# A lower bound for every wave function made of electron pairs in fixed orbitals: 8 electrons in 8 orbitals of [CH₃S···CH₃···H]⁻ with C1 2.04 Å from S and 1.76 Å from H10

The reacting complex [CH₃S···CH₃···H]⁻, with C1 2.04 Å from S and 1.76 Å from H10, in a straight line. Bond lengths in Å: C1–H2, C1–H3, C1–H4 1.08. We keep 8 electrons in 8 localized RHF/cc-pVDZ orbitals, and freeze the other 28. Filled in the mean field: 1 = σ(C1–H2), 2 = σ(C1–H3), 3 = σ(C1–H4), 4 = σ(C1–H10). Empty: 5 = σ*(S–C1–H10), 6 = σ*(C1–H2), 7 = σ*(C1–H3), 8 = σ*(C1–H4). Only h_pp and the Coulomb and exchange integrals are kept, as no others matter below.

H = Σ h_pq E_pq + ½ Σ (pq|rs) (E_pq E_rs − δ_qr E_ps), where E_pq = a†_p↑ a_q↑ + a†_p↓ a_q↓. It is defined by these rounded integrals, in millihartree, with h_pq = h_qp and (pq|rs) = (qp|rs) = (rs|pq). Any others are zero.
h11 = −3370, h22 = −3370, h33 = −3370, h44 = −2309, h55 = −2559, h66 = −2474, h77 = −2471, h88 = −2471
(11|11) = 710, (11|22) = 401, (11|33) = 401, (11|44) = 293, (11|55) = 431, (11|66) = 642, (11|77) = 408, (11|88) = 408, (22|22) = 710, (22|33) = 402, (22|44) = 293, (22|55) = 431, (22|66) = 409, (22|77) = 641, (22|88) = 408, (33|33) = 710, (33|44) = 293, (33|55) = 431, (33|66) = 409, (33|77) = 408, (33|88) = 641, (44|44) = 489, (44|55) = 326, (44|66) = 283, (44|77) = 283, (44|88) = 283, (55|55) = 486, (55|66) = 425, (55|77) = 424, (55|88) = 424, (66|66) = 635, (66|77) = 412, (66|88) = 412, (77|77) = 633, (77|88) = 412, (88|88) = 633
(12|12) = 14, (13|13) = 14, (14|14) = 8, (15|15) = 27, (16|16) = 153, (17|17) = 20, (18|18) = 20, (23|23) = 14, (24|24) = 8, (25|25) = 27, (26|26) = 20, (27|27) = 153, (28|28) = 20, (34|34) = 8, (35|35) = 27, (36|36) = 20, (37|37) = 20, (38|38) = 153, (45|45) = 71, (46|46) = 4, (47|47) = 4, (48|48) = 4, (56|56) = 24, (57|57) = 24, (58|58) = 24, (67|67) = 20, (68|68) = 20, (78|78) = 20

Proved bounds are rounded outwards, the gaps between them come from the printed numbers, and a number after “at most” is rounded up. Means, estimates and other approximate numbers below are rounded one at a time, so a list of them can miss its exact total in the last digit, and one that shows as zero may just be small.

Let E be the lowest energy of 8 electrons among states in which each of these orbitals is either empty or doubly occupied (seniority zero). They include perfect pairing, the antisymmetrized geminal power and pair coupled cluster in these orbitals, so a lower bound on E limits the expectation value of H in any of those wave functions.

## Pairs as hard-core bosons

Let b_p = a_p↓ a_p↑ and N_p = b_p†b_p, which is 0 or 1. The b of different orbitals commute, and b_p b_p† = 1 − N_p. On these states
H = Σ_p (2 h_pp + (pp|pp)) N_p + Σ_{p<q} (4 (pp|qq) − 2 K_pq) N_p N_q + Σ_{p<q} K_pq (b_p†b_q + b_q†b_p),
with K_pq = (pq|pq). Count departures from the mean-field state Φ by x_i = 1 − N_i for its filled orbitals and x_a = N_a for its empty ones. Then the first two sums are
D = −14019 + 1722 x1 + 1718 x2 + 1718 x3 + 661 x4 + 1540 x5 + 2265 x6 + 2257 x7 + 2257 x8 + 1576 x1x2 + 1576 x1x3 + 1156 x1x4 − 1670 x1x5 − 2262 x1x6 − 1592 x1x7 − 1592 x1x8 + 1580 x2x3 + 1156 x2x4 − 1670 x2x5 − 1596 x2x6 − 2258 x2x7 − 1592 x2x8 + 1156 x3x4 − 1670 x3x5 − 1596 x3x6 − 1592 x3x7 − 2258 x3x8 − 1162 x4x5 − 1124 x4x6 − 1124 x4x7 − 1124 x4x8 + 1652 x5x6 + 1648 x5x7 + 1648 x5x8 + 1608 x6x7 + 1608 x6x8 + 1608 x7x8

## A trial state

Moving a pair from i to a raises D by some Δ. If that were the only excitation, it would have the amplitude −t, with t = K/(Δ/2 + √(Δ²/4 + K²)), and would lower the energy by K t. These are the main ones. Of the 16 excitations with a nonzero K, we keep only the ten with the largest t.

| i → a | K | Δ | t | K t |
| --- | --- | --- | --- | --- |
| 1 → 5 | 27 | 1592 | 0.017 | 0.5 |
| 1 → 6 | 153 | 1725 | 0.088 | 13.5 |
| 1 → 7 | 20 | 2387 | 0.008 | 0.2 |
| 2 → 5 | 27 | 1588 | 0.017 | 0.5 |
| 2 → 7 | 153 | 1717 | 0.088 | 13.5 |
| 2 → 8 | 20 | 2383 | 0.008 | 0.2 |
| 3 → 5 | 27 | 1588 | 0.017 | 0.5 |
| 3 → 7 | 20 | 2383 | 0.008 | 0.2 |
| 3 → 8 | 153 | 1717 | 0.088 | 13.5 |
| 4 → 5 | 71 | 1039 | 0.068 | 4.8 |

Tuning the amplitudes numerically for the lowest energy gives
ψ = exp(−0.01 b5†b1 − 0.09 b6†b1 − 0.01 b7†b1 − 0.01 b5†b2 − 0.09 b7†b2 − 0.01 b8†b2 − 0.01 b5†b3 − 0.01 b7†b3 − 0.09 b8†b3 − 0.07 b5†b4) Φ.
Summing exactly over its 44 configurations gives ⟨x⟩ ≈ (0.008, 0.008, 0.008, 0.005, 0.005, 0.008, 0.008, 0.008). D has the mean −13971.3 and the hops −94.2, both rounded up, so E ≤ −14065.5.

## A nearly linear bound on D

The squares will need a positive multiple of each x, so first get rid of most of D's products. They are large, but they are nearly those of the square of the total charge. With y_i = −x_i and y_a = x_a, the sum Σ y is zero, so we may subtract (Σ λ_p y_p)(Σ y). That takes λ_p + λ_q from the coefficient of each y_p y_q, and λ_p from that of x_p, as x² = x. If every y_p y_q had the same coefficient, taking each λ to be half of it would remove them all. In general we tune the λ numerically for the best final bound, together with the bounds on the products that remain. That tuning allows the square of any combination of the b, or of the b†, and not only the simpler squares in the next section. Tuning the λ, with general squares and nothing rounded, reaches a lower bound of about −14067.1 (computed, not proved). With
λ = (790, 790, 790, 322, 846, 806, 802, 802),
D = −14019 + 932 x1 + 928 x2 + 928 x3 + 339 x4 + 694 x5 + 1459 x6 + 1455 x7 + 1455 x8 − 4 x1x2 − 4 x1x3 + 44 x1x4 − 34 x1x5 − 666 x1x6 + 44 x2x4 − 34 x2x5 − 666 x2x7 + 44 x3x4 − 34 x3x5 − 666 x3x8 + 6 x4x5 + 4 x4x6 + 4 x7x8
Keep each positive product k_ia x_i x_a whose filled and empty orbitals are joined by a hop, and drop the other positive products. Bound each negative one by its own x, using x_p (1 − x_q) ≥ 0:
−4 x1x2 ≥ −4 x1, −4 x1x3 ≥ −4 x1, −34 x1x5 ≥ −34 x5, −666 x1x6 ≥ −666 x6, −34 x2x5 ≥ −34 x5, −666 x2x7 ≥ −666 x7, −34 x3x5 ≥ −34 x5, −666 x3x8 ≥ −666 x8
That leaves
D ≥ −14019 + 924 x1 + 928 x2 + 928 x3 + 339 x4 + 592 x5 + 793 x6 + 789 x7 + 789 x8 + 6 x4x5 + 4 x4x6

## Squares that vanish to first order

To first order in its amplitudes, a state like ψ is annihilated by B_i = b_i† + Σ_a t_ia b_a† and by B_a = b_a + Σ_i t_ia b_i. Subtract Σ z_p B_p†B_p from H. Subtract the square of b_i†b_a + t_ia too, with the weight k_ia, which uses up a kept product and costs k_ia t_ia². That removes the hop between i and a exactly if t_ia = K_ia/(z_i + z_a + k_ia). The squares of the B also contain z_p x_p + r_p (1 − x_p), where r_p = Σ_q z_q t_pq², which we round up, and the r are what lowers the bound. A hop c between two filled or two empty orbitals becomes a square when |c| (x_p + x_q) is added, so that is taken from the x too. The z should be as large as all this allows. Subtracting μ Σ y trades the filled orbitals' coefficients against the empty ones'. The numerically tuned value μ = 105 leaves room for
z = (1002, 1006, 1006, 425, 425, 639, 635, 635)
B1 = b1† + (27/1427) b5† + (153/1641) b6† + (20/1637) b7† + (20/1637) b8†
B2 = b2† + (27/1431) b5† + (20/1645) b6† + (153/1641) b7† + (20/1641) b8†
B3 = b3† + (27/1431) b5† + (20/1645) b6† + (20/1641) b7† + (153/1641) b8†
B4 = b4† + (71/856) b5† + (4/1068) b6† + (4/1060) b7† + (4/1060) b8†
B5 = b5 + (27/1427) b1 + (27/1431) b2 + (27/1431) b3 + (71/856) b4
B6 = b6 + (153/1641) b1 + (20/1645) b2 + (20/1645) b3 + (4/1068) b4
B7 = b7 + (20/1637) b1 + (153/1641) b2 + (20/1641) b3 + (4/1060) b4
B8 = b8 + (20/1637) b1 + (20/1641) b2 + (153/1641) b3 + (4/1060) b4

The squares' cross terms also change the hops between two filled or two empty orbitals, to c = K_pq − Σ_s z_s t_ps t_qs. The table below adds up their unrounded sizes for each orbital, and rounds up. The c are about
12.3 for 1–2, 12.3 for 1–3, 7.1 for 1–4, 12.3 for 2–3, 7.1 for 2–4, 7.1 for 3–4, 21.6 for 5–6, 21.6 for 5–7, 21.6 for 5–8, 17.6 for 6–7, 17.6 for 6–8, 17.6 for 7–8

| orbital | coefficient of x, with μ | z | r | sizes of its leftover hops | what is left |
| --- | --- | --- | --- | --- | --- |
| 1 | 1029 | 1002 | 5.9 | 31.7 | 1.2 |
| 2 | 1033 | 1006 | 5.87 | 31.7 | 1.17 |
| 3 | 1033 | 1006 | 5.87 | 31.7 | 1.17 |
| 4 | 444 | 425 | 2.96 | 21.2 | 0.76 |
| 5 | 487 | 425 | 4 | 65 | 1 |
| 6 | 688 | 639 | 9.02 | 56.8 | 1.22 |
| 7 | 684 | 635 | 9.06 | 56.8 | 1.26 |
| 8 | 684 | 635 | 9.06 | 56.8 | 1.26 |

No leftover is negative. The terms k t² add up to at most 0.05. Hence E ≥ −14019 − 5.9 − 5.87 − 5.87 − 2.96 − 4 − 9.02 − 9.06 − 9.06 − 0.05 = −14070.79.

The lower bound is at most 5.3 below the upper bound. Evaluating each nonnegative part in ψ shows where that slack lies.

| part | slack |
| --- | --- |
| the squares for the filled orbitals | 0.8 |
| the squares for the empty orbitals | 0.5 |
| the squares for the leftover hops | 2.9 |
| the squares of the b_i†b_a + t | 0.0 |
| the products that were dropped or bounded | 0.8 |
| the leftover terms in x, and rounding | 0.1 |
| rounding of the total and of the rows above | 0.2 |

## Putting the other hops to work

A hop K between two filled or two empty orbitals was paid for by the plain square of b_p + b_q or its adjoint, which doesn't vanish on ψ. Use the square of B_p + B_q instead. It pays for part of the main hops as well, and should win back up to about K Σ_s (t_ps + t_qs)².

| hop | K | estimated gain |
| --- | --- | --- |
| 1–2 | 14 | 0.3 |
| 1–3 | 14 | 0.3 |
| 1–4 | 8 | 0.2 |
| 2–3 | 14 | 0.3 |
| 2–4 | 8 | 0.2 |
| 3–4 | 8 | 0.2 |
| 5–6 | 24 | 0.5 |
| 5–7 | 24 | 0.5 |
| 5–8 | 24 | 0.5 |
| 6–7 | 20 | 0.5 |
| 6–8 | 20 | 0.5 |
| 7–8 | 20 | 0.5 |

Do this for 1–2, 1–3, 1–4, 2–3, 2–4, 3–4, 5–6, 5–7, 5–8, 6–7, 6–8 and 7–8. So subtract Σ Z_pq B_p†B_q, where the matrix Z has z on its diagonal and these K off it, and is positive definite. The amplitudes must now solve Σ_j Z_ij t_ja + Σ_b t_ib Z_ba + k_ia t_ia = K_ia, and r_p = Σ t_pq Z_qs t_sp. With μ = 127, take
z = (1052, 1056, 1056, 465, 462, 668, 664, 664)
B1 = b1† + 0.0154 b5† + 0.0884 b6† + 0.0095 b7† + 0.0095 b8†
B2 = b2† + 0.0154 b5† + 0.0095 b6† + 0.0884 b7† + 0.0095 b8†
B3 = b3† + 0.0154 b5† + 0.0095 b6† + 0.0095 b7† + 0.0884 b8†
B4 = b4† + 0.0756 b5† + 0.0011 b6† + 0.0011 b7† + 0.0011 b8†
B5 = b5 + 0.0154 b1 + 0.0154 b2 + 0.0154 b3 + 0.0756 b4
B6 = b6 + 0.0884 b1 + 0.0095 b2 + 0.0095 b3 + 0.0011 b4
B7 = b7 + 0.0095 b1 + 0.0884 b2 + 0.0095 b3 + 0.0011 b4
B8 = b8 + 0.0095 b1 + 0.0095 b2 + 0.0884 b3 + 0.0011 b4

The squares' cross terms also change the hops between two filled or two empty orbitals, to c = K_pq − Z_pq − Σ t_ps Z_su t_uq. The table below adds up their unrounded sizes for each orbital, and rounds up. The c are about
−1.6 for 1–2, −1.6 for 1–3, −0.8 for 1–4, −1.6 for 2–3, −0.8 for 2–4, −0.8 for 3–4, −1.9 for 5–6, −1.9 for 5–7, −1.9 for 5–8, −2.0 for 6–7, −2.0 for 6–8, −2.0 for 7–8

| orbital | coefficient of x, with μ | z | r | sizes of its leftover hops | what is left |
| --- | --- | --- | --- | --- | --- |
| 1 | 1051 | 1052 | 5.6 | 4 | 0.6 |
| 2 | 1055 | 1056 | 5.57 | 4 | 0.57 |
| 3 | 1055 | 1056 | 5.57 | 4 | 0.57 |
| 4 | 466 | 465 | 2.66 | 2.5 | 1.16 |
| 5 | 465 | 462 | 3.49 | 5.7 | 0.79 |
| 6 | 666 | 668 | 8.47 | 6 | 0.47 |
| 7 | 662 | 664 | 8.5 | 6 | 0.5 |
| 8 | 662 | 664 | 8.5 | 6 | 0.5 |

No leftover is negative. Rounding the amplitudes leaves hops between filled and empty orbitals whose sizes add up to at most 0.72. The terms k t² add up to at most 0.04. Hence E ≥ −14019 − 5.6 − 5.57 − 5.57 − 2.66 − 3.49 − 8.47 − 8.5 − 8.5 − 0.72 − 0.04 = −14068.12.

The lower bound is at most 2.7 below the upper bound. Evaluating each nonnegative part in ψ shows where that slack lies.

| part | slack |
| --- | --- |
| the squares for the filled orbitals | 0.4 |
| the squares for the empty orbitals | 0.3 |
| the squares for the leftover hops | 0.2 |
| the squares of the b_i†b_a + t | 0.0 |
| the products that were dropped or bounded | 0.8 |
| the leftover terms in x, and rounding | 0.8 |
| rounding of the total and of the rows above | 0.2 |

## Testing a natural-orbital functional

Piris's functional PNOF7 prescribes the means of x_p x_q and b_p†b_q directly, without a wave function. Pair the orbitals as 1–6, 2–7, 3–8 and 4–5, and let φ_p = √(⟨x_p⟩(1 − ⟨x_p⟩)). The two orbitals of a pair are excited together, with ⟨b_i†b_a⟩ = −φ_i. Orbitals of different pairs are excited independently, and yet have ⟨b_p†b_q⟩ = −φ_p φ_q. With ⟨x⟩ = 0.01, 0.01, 0.01 and 0.007 for the pairs, which is near its minimum, and 0 for any other orbital, its energy is about −14070.8. That is below the bound, so no paired state has these means, and some part of the proof must be negative for them.

| part | value for PNOF7 |
| --- | --- |
| the squares for the filled orbitals | −1.9 |
| the squares for the empty orbitals | −3.2 |
| the squares for the leftover hops | 0.7 |
| the squares of the b_i†b_a + t | 0.0 |
| the products that were dropped or bounded | 0.8 |
| the leftover terms in x, and rounding | 0.9 |

## Result

So, rounding outwards, −14068.2 ≤ E ≤ −14065.5 is proved for this Hamiltonian. The window is 2.7 millihartree wide, against the 46.5 by which the upper bound lies below the mean-field determinant. Diagonalizing in floating point gives E ≈ −14066.1, which isn't part of the proof.

# The same method for four C–H σ bonds of [CH₃S···CH₃···H]⁻ with C1 3.99 Å from S and 1.11 Å from H10

The reacting complex [CH₃S···CH₃···H]⁻, with C1 3.99 Å from S and 1.11 Å from H10, in a straight line. Bond lengths in Å: C1–H2, C1–H3, C1–H4 1.08. We keep 8 electrons in 8 localized RHF/cc-pVDZ orbitals, and freeze the other 28. Filled in the mean field: 1 = σ(C1–H2), 2 = σ(C1–H3), 3 = σ(C1–H4), 4 = σ(C1–H10). Empty: 5 = σ*(C1–H10), 6 = σ*(C1–H2), 7 = σ*(C1–H3), 8 = σ*(C1–H4). Only h_pp and the Coulomb and exchange integrals are kept, as no others matter below.

H = Σ h_pq E_pq + ½ Σ (pq|rs) (E_pq E_rs − δ_qr E_ps), where E_pq = a†_p↑ a_q↑ + a†_p↓ a_q↓. It is defined by these rounded integrals, in millihartree, with h_pq = h_qp and (pq|rs) = (qp|rs) = (rs|pq). Any others are zero.
h11 = −3585, h22 = −3585, h33 = −3585, h44 = −3543, h55 = −2810, h66 = −2748, h77 = −2748, h88 = −2748
(11|11) = 693, (11|22) = 406, (11|33) = 406, (11|44) = 401, (11|55) = 421, (11|66) = 631, (11|77) = 415, (11|88) = 415, (22|22) = 693, (22|33) = 406, (22|44) = 401, (22|55) = 421, (22|66) = 415, (22|77) = 631, (22|88) = 415, (33|33) = 693, (33|44) = 401, (33|55) = 421, (33|66) = 415, (33|77) = 415, (33|88) = 631, (44|44) = 676, (44|55) = 619, (44|66) = 407, (44|77) = 407, (44|88) = 407, (55|55) = 618, (55|66) = 427, (55|77) = 427, (55|88) = 427, (66|66) = 627, (66|77) = 423, (66|88) = 423, (77|77) = 627, (77|88) = 423, (88|88) = 627
(12|12) = 17, (13|13) = 17, (14|14) = 16, (15|15) = 21, (16|16) = 151, (17|17) = 20, (18|18) = 20, (23|23) = 17, (24|24) = 16, (25|25) = 21, (26|26) = 20, (27|27) = 151, (28|28) = 20, (34|34) = 16, (35|35) = 21, (36|36) = 20, (37|37) = 20, (38|38) = 151, (45|45) = 151, (46|46) = 18, (47|47) = 18, (48|48) = 18, (56|56) = 21, (57|57) = 21, (58|58) = 21, (67|67) = 21, (68|68) = 21, (78|78) = 21

Let E be the lowest energy of 8 electrons among states in which each of these orbitals is either empty or doubly occupied (seniority zero).

## Pairs as hard-core bosons

On these states
H = Σ_p (2 h_pp + (pp|pp)) N_p + Σ_{p<q} (4 (pp|qq) − 2 K_pq) N_p N_q + Σ_{p<q} K_pq (b_p†b_q + b_q†b_p),
with K_pq = (pq|pq). Count departures from the mean-field state Φ by x_i = 1 − N_i for its filled orbitals and x_a = N_a for its empty ones. Then the first two sums are
D = −16355 + 1725 x1 + 1725 x2 + 1725 x3 + 1694 x4 + 2098 x5 + 2185 x6 + 2185 x7 + 2185 x8 + 1590 x1x2 + 1590 x1x3 + 1572 x1x4 − 1642 x1x5 − 2222 x1x6 − 1620 x1x7 − 1620 x1x8 + 1590 x2x3 + 1572 x2x4 − 1642 x2x5 − 1620 x2x6 − 2222 x2x7 − 1620 x2x8 + 1572 x3x4 − 1642 x3x5 − 1620 x3x6 − 1620 x3x7 − 2222 x3x8 − 2174 x4x5 − 1592 x4x6 − 1592 x4x7 − 1592 x4x8 + 1666 x5x6 + 1666 x5x7 + 1666 x5x8 + 1650 x6x7 + 1650 x6x8 + 1650 x7x8

## A trial state

Of the 16 excitations with a nonzero K, we keep only the ten with the largest t.

| i → a | K | Δ | t | K t |
| --- | --- | --- | --- | --- |
| 1 → 5 | 21 | 2181 | 0.010 | 0.2 |
| 1 → 6 | 151 | 1688 | 0.089 | 13.4 |
| 1 → 7 | 20 | 2290 | 0.009 | 0.2 |
| 1 → 8 | 20 | 2290 | 0.009 | 0.2 |
| 2 → 5 | 21 | 2181 | 0.010 | 0.2 |
| 2 → 6 | 20 | 2290 | 0.009 | 0.2 |
| 2 → 7 | 151 | 1688 | 0.089 | 13.4 |
| 3 → 5 | 21 | 2181 | 0.010 | 0.2 |
| 3 → 8 | 151 | 1688 | 0.089 | 13.4 |
| 4 → 5 | 151 | 1618 | 0.093 | 14.0 |

Tuning the amplitudes numerically for the lowest energy gives
ψ = exp(−0.01 b5†b1 − 0.09 b6†b1 − 0.01 b7†b1 − 0.01 b8†b1 − 0.01 b5†b2 − 0.01 b6†b2 − 0.09 b7†b2 − 0.01 b5†b3 − 0.09 b8†b3 − 0.09 b5†b4) Φ.
Summing exactly over its 45 configurations gives ⟨x⟩ ≈ (0.008, 0.008, 0.008, 0.008, 0.008, 0.008, 0.008, 0.008). D has the mean −16299.99 and the hops −109.83, both rounded up, so E ≤ −16409.8.

## A nearly linear bound on D

With y_i = −x_i and y_a = x_a, the sum Σ y is zero, so we may subtract (Σ λ_p y_p)(Σ y). Tuning the λ, with general squares and nothing rounded, reaches a lower bound of about −16411.2 (computed, not proved). With
λ = (795, 795, 795, 777, 847, 825, 825, 825),
D = −16355 + 930 x1 + 930 x2 + 930 x3 + 917 x4 + 1251 x5 + 1360 x6 + 1360 x7 + 1360 x8 − 602 x1x6 − 602 x2x7 − 602 x3x8 − 550 x4x5 + 10 x4x6 + 10 x4x7 + 10 x4x8 − 6 x5x6 − 6 x5x7 − 6 x5x8
Keep each positive product k_ia x_i x_a whose filled and empty orbitals are joined by a hop, and drop the other positive products. Bound each negative one by its own x, using x_p (1 − x_q) ≥ 0:
−602 x1x6 ≥ −279 x1 − 323 x6, −602 x2x7 ≥ −279 x2 − 323 x7, −602 x3x8 ≥ −279 x3 − 323 x8, −550 x4x5 ≥ −329 x4 − 221 x5, −6 x5x6 ≥ −6 x6, −6 x5x7 ≥ −6 x7, −6 x5x8 ≥ −6 x8
That leaves
D ≥ −16355 + 651 x1 + 651 x2 + 651 x3 + 588 x4 + 1030 x5 + 1031 x6 + 1031 x7 + 1031 x8 + 10 x4x6 + 10 x4x7 + 10 x4x8

## Squares that vanish to first order

Subtract Σ z_p B_p†B_p from H. Subtract the square of b_i†b_a + t_ia too, with the weight k_ia, which uses up a kept product and costs k_ia t_ia². That removes the hop between i and a exactly if t_ia = K_ia/(z_i + z_a + k_ia). The numerically tuned value μ = 214 leaves room for
z = (828, 828, 828, 767, 767, 767, 767, 767)
B1 = b1† + (21/1595) b5† + (151/1595) b6† + (20/1595) b7† + (20/1595) b8†
B2 = b2† + (21/1595) b5† + (20/1595) b6† + (151/1595) b7† + (20/1595) b8†
B3 = b3† + (21/1595) b5† + (20/1595) b6† + (20/1595) b7† + (151/1595) b8†
B4 = b4† + (151/1534) b5† + (18/1544) b6† + (18/1544) b7† + (18/1544) b8†
B5 = b5 + (21/1595) b1 + (21/1595) b2 + (21/1595) b3 + (151/1534) b4
B6 = b6 + (151/1595) b1 + (20/1595) b2 + (20/1595) b3 + (18/1544) b4
B7 = b7 + (20/1595) b1 + (151/1595) b2 + (20/1595) b3 + (18/1544) b4
B8 = b8 + (20/1595) b1 + (20/1595) b2 + (151/1595) b3 + (18/1544) b4

The squares' cross terms also change the hops between two filled or two empty orbitals, to c = K_pq − Σ_s z_s t_ps t_qs. The table below adds up their unrounded sizes for each orbital, and rounds up. The c are about
14.9 for 1–2, 14.9 for 1–3, 13.9 for 1–4, 14.9 for 2–3, 13.9 for 2–4, 13.9 for 3–4, 18.8 for 5–6, 18.8 for 5–7, 18.8 for 5–8, 18.8 for 6–7, 18.8 for 6–8, 18.8 for 7–8

| orbital | coefficient of x, with μ | z | r | sizes of its leftover hops | what is left |
| --- | --- | --- | --- | --- | --- |
| 1 | 865 | 828 | 7.25 | 43.8 | 0.45 |
| 2 | 865 | 828 | 7.25 | 43.8 | 0.45 |
| 3 | 865 | 828 | 7.25 | 43.8 | 0.45 |
| 4 | 802 | 767 | 7.75 | 41.9 | 0.85 |
| 5 | 816 | 767 | 7.87 | 56.5 | 0.37 |
| 6 | 817 | 767 | 7.79 | 56.5 | 1.29 |
| 7 | 817 | 767 | 7.79 | 56.5 | 1.29 |
| 8 | 817 | 767 | 7.79 | 56.5 | 1.29 |

No leftover is negative. The terms k t² add up to at most 0.01. Hence E ≥ −16355 − 7.25 − 7.25 − 7.25 − 7.75 − 7.87 − 7.79 − 7.79 − 7.79 − 0.01 = −16415.75.

The lower bound is at most 6.0 below the upper bound.

| part | slack |
| --- | --- |
| the squares for the filled orbitals | 0.9 |
| the squares for the empty orbitals | 0.8 |
| the squares for the leftover hops | 3.6 |
| the squares of the b_i†b_a + t | 0.0 |
| the products that were dropped or bounded | 0.5 |
| the leftover terms in x, and rounding | 0.1 |
| rounding of the total and of the rows above | 0.1 |

## Putting the other hops to work

A hop K between two filled or two empty orbitals was paid for by the plain square of b_p + b_q or its adjoint, which doesn't vanish on ψ. Use the square of B_p + B_q instead.

| hop | K | estimated gain |
| --- | --- | --- |
| 1–2 | 17 | 0.4 |
| 1–3 | 17 | 0.4 |
| 1–4 | 16 | 0.4 |
| 2–3 | 17 | 0.4 |
| 2–4 | 16 | 0.4 |
| 3–4 | 16 | 0.4 |
| 5–6 | 21 | 0.5 |
| 5–7 | 21 | 0.5 |
| 5–8 | 21 | 0.5 |
| 6–7 | 21 | 0.5 |
| 6–8 | 21 | 0.5 |
| 7–8 | 21 | 0.5 |

Do this for 1–2, 1–3, 1–4, 2–3, 2–4, 3–4, 5–6, 5–7, 5–8, 6–7, 6–8 and 7–8. So subtract Σ Z_pq B_p†B_q, where the matrix Z has z on its diagonal and these K off it, and is positive definite. The amplitudes must now solve Σ_j Z_ij t_ja + Σ_b t_ib Z_ba + k_ia t_ia = K_ia, and r_p = Σ t_pq Z_qs t_sp. With μ = 221, take
z = (873, 873, 873, 810, 810, 811, 811, 811)
B1 = b1† + 0.01 b5† + 0.089 b6† + 0.0094 b7† + 0.0094 b8†
B2 = b2† + 0.01 b5† + 0.0094 b6† + 0.089 b7† + 0.0094 b8†
B3 = b3† + 0.01 b5† + 0.0094 b6† + 0.0094 b7† + 0.089 b8†
B4 = b4† + 0.0926 b5† + 0.0086 b6† + 0.0086 b7† + 0.0086 b8†
B5 = b5 + 0.01 b1 + 0.01 b2 + 0.01 b3 + 0.0926 b4
B6 = b6 + 0.089 b1 + 0.0094 b2 + 0.0094 b3 + 0.0086 b4
B7 = b7 + 0.0094 b1 + 0.089 b2 + 0.0094 b3 + 0.0086 b4
B8 = b8 + 0.0094 b1 + 0.0094 b2 + 0.089 b3 + 0.0086 b4

The squares' cross terms also change the hops between two filled or two empty orbitals, to c = K_pq − Z_pq − Σ t_ps Z_su t_uq. The table below adds up their unrounded sizes for each orbital, and rounds up. The c are about
−1.8 for 1–2, −1.8 for 1–3, −1.8 for 1–4, −1.8 for 2–3, −1.8 for 2–4, −1.8 for 3–4, −1.8 for 5–6, −1.8 for 5–7, −1.8 for 5–8, −1.8 for 6–7, −1.8 for 6–8, −1.8 for 7–8

| orbital | coefficient of x, with μ | z | r | sizes of its leftover hops | what is left |
| --- | --- | --- | --- | --- | --- |
| 1 | 872 | 873 | 6.77 | 5.3 | 0.47 |
| 2 | 872 | 873 | 6.77 | 5.3 | 0.47 |
| 3 | 872 | 873 | 6.77 | 5.3 | 0.47 |
| 4 | 809 | 810 | 7.24 | 5.3 | 0.94 |
| 5 | 809 | 810 | 7.31 | 5.4 | 0.91 |
| 6 | 810 | 811 | 7.22 | 5.4 | 0.82 |
| 7 | 810 | 811 | 7.22 | 5.4 | 0.82 |
| 8 | 810 | 811 | 7.22 | 5.4 | 0.82 |

No leftover is negative. Rounding the amplitudes leaves hops between filled and empty orbitals whose sizes add up to at most 1.15. The terms k t² add up to at most 0.01. Hence E ≥ −16355 − 6.77 − 6.77 − 6.77 − 7.24 − 7.31 − 7.22 − 7.22 − 7.22 − 1.15 − 0.01 = −16412.68.

The lower bound is at most 2.9 below the upper bound.

| part | slack |
| --- | --- |
| the squares for the filled orbitals | 0.4 |
| the squares for the empty orbitals | 0.4 |
| the squares for the leftover hops | 0.3 |
| the squares of the b_i†b_a + t | 0.0 |
| the products that were dropped or bounded | 0.5 |
| the leftover terms in x, and rounding | 1.2 |
| rounding of the total and of the rows above | 0.1 |

## Testing a natural-orbital functional

Piris's functional PNOF7 prescribes the means of x_p x_q and b_p†b_q directly, without a wave function. Pair the orbitals as 1–6, 2–7, 3–8 and 4–5, and let φ_p = √(⟨x_p⟩(1 − ⟨x_p⟩)). With ⟨x⟩ = 0.01, 0.01, 0.01 and 0.011 for the pairs, which is near its minimum, and 0 for any other orbital, its energy is about −16417.6. That is below the bound, so no paired state has these means, and some part of the proof must be negative for them.

| part | value for PNOF7 |
| --- | --- |
| the squares for the filled orbitals | −3.3 |
| the squares for the empty orbitals | −3.9 |
| the squares for the leftover hops | 0.9 |
| the squares of the b_i†b_a + t | 0.0 |
| the products that were dropped or bounded | 0.2 |
| the leftover terms in x, and rounding | 1.2 |

## Result

So, rounding outwards, −16412.7 ≤ E ≤ −16409.8 is proved for this Hamiltonian. The window is 2.9 millihartree wide, against the 54.8 by which the upper bound lies below the mean-field determinant. Diagonalizing in floating point gives E ≈ −16410.6, which isn't part of the proof.